Laser alignment of 2,2-dichloropropane at 30 GW/cm²

Treat 2,2-dichloropropane (SMILES CC(C)(Cl)Cl) as a rigid rotor with polarizabilities 11.08, 9.95 and 9.24 Å³ along its principal axes of inertia a, b and c (B3LYP/def2-SVPD), in a linearly polarized, nonresonant laser. With no angular momentum about the polarization, a state is a function of the polarization's direction n = (x, y, z) in that frame. In GHz, with L = −i n×∇ on the unit sphere, rounded rotational constants, a coupling of 0.3163 per Å³·GW/cm² and an isotropic shift dropped,

H = 3.63 L_x² + 2.39 L_y² + 2.11 L_z² − 17.5x² − 6.7y².

Ignoring nuclear spin, bound the ground level E, the distance δ to the lowest level that is odd under n → −n, and the alignment ⟨x²⟩. All claims are about this model, not about experiment.

Bounds, including derived ones, are rounded outwards (lower ones down, upper ones up). Percentages come from the printed numbers.

Write X = x², Y = y² and Z = z², so that X + Y + Z = 1. Since ‖(iL_x − w·yz)ψ‖² ≥ 0, L_x² ≥ w(Z − Y) − w²YZ for any real w, and cyclically for the other axes. The choices w = (−0.387, 2, −1.613) give

3.63 L_x² ≥ −1.40481(Z − Y) − 0.54366147YZ,
2.39 L_y² ≥ 4.78(X − Z) − 9.56ZX,
2.11 L_z² ≥ −3.40343(Y − X) − 5.48973259XY,

so H ≥ U ≈ −9.3166X − 8.6986Y − 6.1848Z − 0.5437YZ − 9.56ZX − 5.4897XY. A quadratic on a triangle is lowest at a corner, or at a stationary point of an edge or of the inside. The corners give −9.3166, −8.6986 and −6.1848, and the stationary points −10.3972 at (0.664, 0, 0.336), −10.3974 at (0.556, 0.444, 0) and −10.3966 at (0.615, 0.201, 0.184). Hence E ≥ −10.398, where the potential alone gives −17.5.

The table shows what each square is worth, with the other w's optimized again. If the w's add to zero, U is the local energy of the exponential of a quadratic form, as in Barta's method. Slack is the distance to the best upper bound below, −9.60702740, relative to the zero-point energy 7.89.

choice | bound | slack
all three free | −10.398 | 10%
sum zero: (−0.387, 2, −1.613) | −10.398 | 10%
without 3.63 L_x² | −10.507 | 11%
without 2.39 L_y² | −12.48 | 36%
without 2.11 L_z² | −11.84 | 28%

Here the third free parameter gains almost nothing over Barta's form.

From above, a constant has energy −24.2/3, so E ≤ −8.066, too high by 20% of the zero-point energy. To converge, keep the spherical harmonics of one parity up to degree J (Ritz's upper bound), and among the rest replace the potential by −17.5. That lowers H and leaves only degree J + 2 coupled, while higher degrees lie above 2.11(J + 4)(J + 5) − 17.5.

J (even, odd) | E | odd level | δ | time
0, 1 | [−10.9, −8.0] | [−8.16, −7.33] | [−0.2, 3.6] | 10 ms
2, 3 | [−9.614, −9.573] | [−7.9291, −7.9235] | [1.643, 1.691] | 10 ms
4, 5 | [−9.60704, −9.60691] | [−7.9284479, −7.9284386] | [1.67846, 1.67861] | 10 ms
6, 7 | [−9.60702753, −9.60702740] | [−7.9284472462, −7.9284472403] | [1.67858, 1.67859] | 20 ms

This passes the three squares at J = 2. Without the laser δ would be 4.5, so it is now 0.37 of that. E is concave in the coefficient 17.5 of −x², with slope −⟨x²⟩. It is at least −9.49925 at 17.3 and −9.71539 at 17.7, and at most −9.60702 midway. So (−9.49925 + 9.60702)/0.2 ≤ ⟨x²⟩ ≤ (−9.60702 + 9.71539)/0.2, and the a axis of 2,2-dichloropropane has 0.5388 ≤ ⟨x²⟩ ≤ 0.5419. The last Ritz state has means (0.54, 0.249, 0.21) for (X, Y, Z), uncertified.

Gaps and ratios use the printed bounds unless stated. Intermediate decimals and uncertified values are each rounded from full precision.